A lower bound from overlapping impurity models for heptazethrene in the Hubbard model

The molecule is C₂₈H₁₆, with the SMILES c1cc2cccc3c4cc5cc6cccc7cccc(c5cc4cc(c1)c23)c76. Its 28 carbons, numbered in that order, have one π orbital each, and the 34 bonds are 1–2–…–26, 1–26, 3–27, 7–27, 8–23, 10–21, 12–28, 16–28, 20–28 and 25–27. The Hamiltonian is H = −t Σ hᵢⱼ + U Σ nᵢ↑nᵢ↓, where hᵢⱼ = Σσ (c†ᵢσ cⱼσ + h.c.) hops along a bond. Here t = 1 and U = 2, so energies are in units of t.

We bound E₀, the lowest energy of this finite lattice model with 28 π electrons, by writing H as small impurity models plus free electrons.

Bounds are rounded outwards (lower ones down, upper ones up). Gaps and their percentages come from the printed numbers.

The Hückel levels are ±2.585, ±2.450, ±2.100, ±1.780, ±1.732 (twice), ±1.301, ±1.297, ±1 (four times), ±0.587 and ±0.128, so 28 free electrons close a shell below a gap of 0.256. The best determinant found, which breaks spin symmetry with |n↑ − n↓| up to 0.41, gives −25.514 and a matrix-product state of bond dimension 320 gives E₀ ≤ −27.156. The difference, 1.642, serves as the correlation energy.

Let P be the spin-summed density matrix of free electrons at a temperature τ. For τ = 0.5, the best of seven tried for single atoms, the chemical potential is 0.00 and the occupations, each rounded from its full value, are 1.99 (×2), 1.97, 1.94 (×3), 1.86 (×2), 1.76 (×4), 1.53, 1.13, 0.87, 0.47, 0.24 (×4), 0.14 (×2), 0.06 (×3), 0.03 and 0.01 (×2). In P, atom i is tied to just one other orbital, its bath fᵢ ∝ Σ Pᵢⱼcⱼ over j ≠ i. Since 2n↑n↓ = (n − 1)² + (n − 1), we take from H, for each atom, the two-orbital piece (nᵢ − 1)² − vΣσ(c†ᵢσfᵢσ + h.c.), with fᵢ normalized. What remains has no interaction, and the lowest energies of all the parts add up to a lower bound, although the fᵢ overlap. A piece's lowest energy is 0.5 − √(0.25 + 4v²). Below, fᵢ is row i of 100P, rounded and without its smallest entries, for the first of the equivalent atoms; v is tuned; and the slack is the piece's mean in the symmetry-averaged trial state less its bound.

atoms | fᵢ ∝ | v | energy ≥ | slack
1, 14 | 58c₂ + 58c₂₆ − 14c₂₇ − 7c₄ − 7c₂₄ + 4c₆ + 3c₈ | 0.56 | −0.7266 | 0.043
2, 15 | 58c₁ + 51c₃ − 14c₂₅ − 7c₅ − 3c₇ + 3c₂₃ | 0.46 | −0.5471 | 0.092
3, 16 | 51c₂ + 51c₄ + 47c₂₇ − 14c₆ − 14c₂₆ − 4c₂₄ − 3c₈ | 0.7 | −0.9867 | 0.050
4, 17 | 58c₅ + 51c₃ − 15c₇ − 7c₁ + 3c₉ + 3c₂₃ − 3c₂₅ | 0.42 | −0.4776 | 0.081
5, 18 | 58c₄ + 58c₆ − 15c₂₇ − 7c₂ − 6c₈ + 4c₂₆ + 3c₂₄ | 0.57 | −0.7449 | 0.042
6, 19 | 58c₅ + 52c₇ − 14c₃ − 8c₉ − 5c₂₃ + 4c₁ − 4c₂₅ | 0.45 | −0.5296 | 0.081
7, 20 | 52c₆ + 48c₂₇ + 45c₈ − 15c₄ − 13c₂₄ − 5c₁₀ − 4c₂₆ − 3c₂ − 3c₂₂ | 0.54 | −0.6902 | 0.067
8, 21 | 53c₉ + 46c₂₃ + 45c₇ − 12c₂₁ − 11c₂₅ − 7c₁₁ − 6c₅ + 3c₁ − 3c₃ + 3c₂₈ | 0.55 | −0.7084 | 0.077
9, 22 | 53c₈ + 52c₁₀ − 15c₂₂ − 8c₆ − 7c₁₂ − 6c₂₇ − 5c₂₄ + 3c₄ − 3c₂₀ | 0.38 | −0.4098 | 0.091
10, 23 | 52c₉ + 52c₁₁ + 46c₂₁ − 12c₂₃ − 11c₂₈ − 6c₁₃ − 5c₇ − 5c₁₉ + 3c₁₅ + 3c₁₇ + 3c₂₅ | 0.63 | −0.8556 | 0.064
11, 24 | 52c₁₀ + 52c₁₂ − 13c₂₀ − 7c₈ − 7c₁₄ − 5c₂₂ − 4c₁₆ + 3c₁₈ | 0.39 | −0.4265 | 0.128
12, 25 | 52c₁₁ + 51c₁₃ + 47c₂₈ − 14c₁₅ − 11c₂₁ − 7c₉ − 4c₁₉ − 3c₁₇ + 3c₂₃ | 0.61 | −0.8185 | 0.062
13, 26 | 58c₁₄ + 51c₁₂ − 14c₁₆ − 6c₁₀ + 4c₁₈ − 4c₂₀ | 0.44 | −0.5122 | 0.100
27, 28 | 48c₇ + 47c₃ + 47c₂₅ − 15c₅ − 14c₁ − 11c₂₃ − 6c₉ + 3c₂₁ | 0.53 | −0.6721 | 0.062

The 28 pieces add up to at least −18.2116. H's one-body matrix less theirs has eigenvalues e = ±1.355, ±1.178, ±0.842, ±0.633, ±0.576, ±0.508, ±0.276, ±0.228, ±0.096, ±0.030, ±0.015 (twice), ±0.0003 and ±0.0002, and the remainder is Σ e(n − 1) over those orbitals. With 28 electrons Σ e(n − 1) is at least −11.506, so E₀ ≥ −11.506 − 18.2116 = −29.7176. The 28 pieces' slacks add up to 2.080, which is 81% of the 2.5616 between this and the upper bound. The pieces take so much hopping that the gap at the Fermi level shrinks from 0.256 to almost nothing in the remainder.

With P unrounded, τ sets how far the baths reach. A piece can also be a bond with its baths (orthogonalized to it and each other), any one-body terms and tuned shares of U. Each bound is found and verified in about 0.2 s for atoms and 1.2 s for bonds, and gaps are shares of the correlation energy.

τ | neighbours' share of Σ Pᵢⱼ², i ≠ j | E₀ ≥ from 28 atoms | gap | E₀ ≥ from 34 bonds | gap
0.1 | 87% | −30.732 | 218% | −29.083 | 117%
0.2 | 88% | −30.221 | 187% | −28.825 | 102%
0.3 | 91% | −29.899 | 167% | −28.625 | 89%
0.5 | 95% | −29.687 | 154% | −28.388 | 75%
0.7 | 97% | −29.829 | 163% | −28.331 | 72%
1 | 99% | −30.208 | 186% | −28.422 | 77%
2 | 99.9% | −30.892 | 228% | −28.743 | 97%

Without baths, the bounds and gaps are −39.385 (745%) for atoms, −36.293 (556%) for bonds and −32.548 (328%) for triples. At best, −28.331 ≤ E₀ ≤ −27.156. At other U, the best of those temperatures give:

U | best determinant | E₀ ≤ | τ | E₀ ≥ from atoms | gap | τ | E₀ ≥ from bonds | gap
1 | −32.384 | −32.809 | 0.3 | −33.961 | 271% | 0.3 | −33.399 | 139%
4 | −15.602 | −18.685 | 1 | −23.263 | 148% | 1 | −20.569 | 61%
8 | −8.305 | −10.529 | 2 | −15.234 | 212% | 2 | −12.194 | 75%